Exactly solvable pieces for the SU(3) Heisenberg model on a bond-depleted checkerboard lattice, J = (1/2, 1/2, 1)

SU(3) spins, each with three colours, sit on an infinite checkerboard lattice with 1/3 of its bonds removed. Its 2D cell has four sites (A, B1, B2, C), and B1(1,0) is B1 shifted by (1,0) cells. Each cell's eight bonds form three symmetry classes:
class 1, J₁ = 1/2: A–B1, A–B1(1,0), A–B2, A–B2(1,0) (making one-dimensional strands)
class 2, J₂ = 1/2: A–C, A–C(0,1) (making chains)
class 3, J₃ = 1: B1–B1(1,0), B2–B2(1,0) (making chains)
H = Σ J Pᵢⱼ counts each bond once, and Pᵢⱼ swaps two sites' colours. Bound the ground-state energy per site, e.

Let pₖ be the mean of ⟨P⟩ over class k. The classes have 1, 1/2 and 1/2 bonds per site, so e = (1/2)p₁ + (1/4)p₂ + (1/2)p₃. An operator inequality on a small piece, averaged over its symmetry copies, constrains p₁, p₂ and p₃ in any state. Minimizing e under such constraints gives a lower bound. A piece's sites are numbered as listed. The sum C of all swaps within a set equals Σ (column − row) over the boxes of its Young diagram, which has at most three rows, and subsets' diagrams combine by the Littlewood–Richardson rule. Diagrams are given by row lengths, in the order of the C terms.

Single bonds allow −1 ≤ p₁, p₂, p₃ ≤ 1, so e ≥ −5/4, with the optimum p = (−1, −1, −1).

Stars.
(a) On the three-arm star {B1, A, B1(1,0), B1(−1,0)}, P₁₂+P₁₃+P₁₄ = C(1…4) − C(2…4) has minimum −2, at [2,1,1] [2,1] (C = −2, 0), and next −1, at [3,1] [3] (C = 2, 3). Its bonds 1–2 (class 1) and 1–3, 1–4 (class 3) give p₁ + 2p₃ ≥ −2, which the last optimum's −3 violates.
(b) On the four-arm star {A, B1, B2, C, C(0,1)}, P₁₂+P₁₃+P₁₄+P₁₅ = C(1…5) − C(2…5) has minimum −2, at [2,2,1] [2,2] (C = −2, 0) and [3,1,1] [3,1] (C = 0, 2), and next −1, at [4,1] [4] (C = 5, 6). Its bonds 1–2, 1–3 (class 1) and 1–4, 1–5 (class 2) give 2p₁ + 2p₂ ≥ −2, which the last optimum's −4 violates.
By (a) and (b), e = (1/4)(p₁ + 2p₃) + (1/8)(2p₁ + 2p₂) ≥ −1/2 − 1/4 = −3/4, now at p = (0, −1, −1).

Simplices gain nothing, as p = (0, −1, −1) still satisfies the one inequality kept for these pieces: 2p₁ + p₃ ≥ −3, from equal weights on the triangle {A, B1, B1(1,0)}.

Complete multipartite pieces.
(c) On the square {A, A(1,0), B1(1,0), B2(1,0)} (opposite corners first), P₁₃+P₁₄+P₂₃+P₂₄ = C(1…4) − C(3,4) − C(1,2) has minimum −2, at [2,1,1] [2] [1,1] (C = −2, 1, −1) and [2,2] [2] [2] (C = 0, 1, 1), up to swapping like groups of sites, and next 0, for example at [2,1,1] [1,1] [1,1] (C = −2, −1, −1). Its four bonds of class 1 give 4p₁ ≥ −2, which the last optimum's 0 satisfies.
They gain nothing, as p = (0, −1, −1) still satisfies the one inequality kept for these pieces.

Pieces with weighted inner bonds gain nothing, as p = (0, −1, −1) still satisfies all 10 inequalities kept for these pieces, which aren't listed here.

Trial states give upper bounds.
A group of n sites, antisymmetrized in n colours, has P = −1 inside. Between groups of n and m sites with s colours in common, ⟨P⟩ = s/(nm).
Colour {A, C(0,1)} with 1,2, {B1, B1(−1,0)} with 2,3, {B2, B2(−1,0)} with 2,3 and {C, A(0,−1)} with 1,3, and repeat by (2,0) and (1,−1). Then p₁ = 1/4, p₂ = (2 × (−1) + 2 × 1/4)/4 = −3/8 and p₃ = (2 × (−1) + 2 × 1/2)/4 = −1/4, so e ≤ −3/32 = −0.09375.
Colour {A, B1, B1(1,0)} with 1,2,3, {B2, B2(1,0), B2(−1,0)} with 1,2,3, {C, A(0,−1), C(0,−1)} with 1,2,3 and {A(0,1), B1(0,1), C(0,1)} with 1,2,3, and repeat by (2,−1) and (1,1). Then p₁ = (3 × (−1) + 9 × 1/3)/12 = 0, p₂ = (3 × (−1) + 3 × 1/3)/6 = −1/3 and p₃ = (3 × (−1) + 3 × 1/3)/6 = −1/3, so e ≤ −1/4 = −0.25.
Random colours have e = 5/12, and the second state gains 2/3 on that.

Each row keeps the pieces above it, except in the last column. Gaps run from the exact fractions above to the −1/4 of the second state, relative to that gain.
pieces added | inequalities kept for these pieces (the strongest for each left side) | e ≥ | gap | e ≥ from these and single bonds
single bonds | 6 | −1.2500 | 150% | −1.2500
stars | 10 | −0.7500 | 75% | −0.7500
simplices | 1 | −0.7500 | 75% | −1.2500
complete multipartite pieces | 1 | −0.7500 | 75% | −1.0000
pieces with weighted inner bonds | 10 | −0.7500 | 75% | −1.2500
The last column also rests on:
  for complete multipartite pieces, e = (1/4)p₂ + (1/2)p₃ + (1/8)(4p₁) ≥ −1/4 − 1/2 − 1/4 = −1
Of the inequalities kept in all rows together, 18 aren't printed above, as no bound in the table needs them.

So −0.7500 ≤ e ≤ −0.2500. The second state leaves slack 4/3 in (a) and 4/3 in (b). Multiplied by 1/4 and 1/8, that is 67% and 33% of the gap of 1/2. With e ≤ −1/4, single bonds and the lettered inequalities force p₁ ≥ −0.500; p₃ ≤ 0.250.

Varying J₁ alone also uses:
  2p₁ + 2p₃ ≥ −2, from equal weights on the four-arm star {B1, A, A(−1,0), B1(1,0), B1(−1,0)}
  4p₁ + 2p₂ ≥ −2, from equal weights on the six-arm star {A, B1, B2, C, B1(1,0), B2(1,0), C(0,1)}
The bound is then a broken line:
J₁ | optimal p | e ≥
0 to 1 | (0, −1, −1) | −3/4
1 to 2 | (−1/2, 0, −1/2) | −1/4 − (1/2)J₁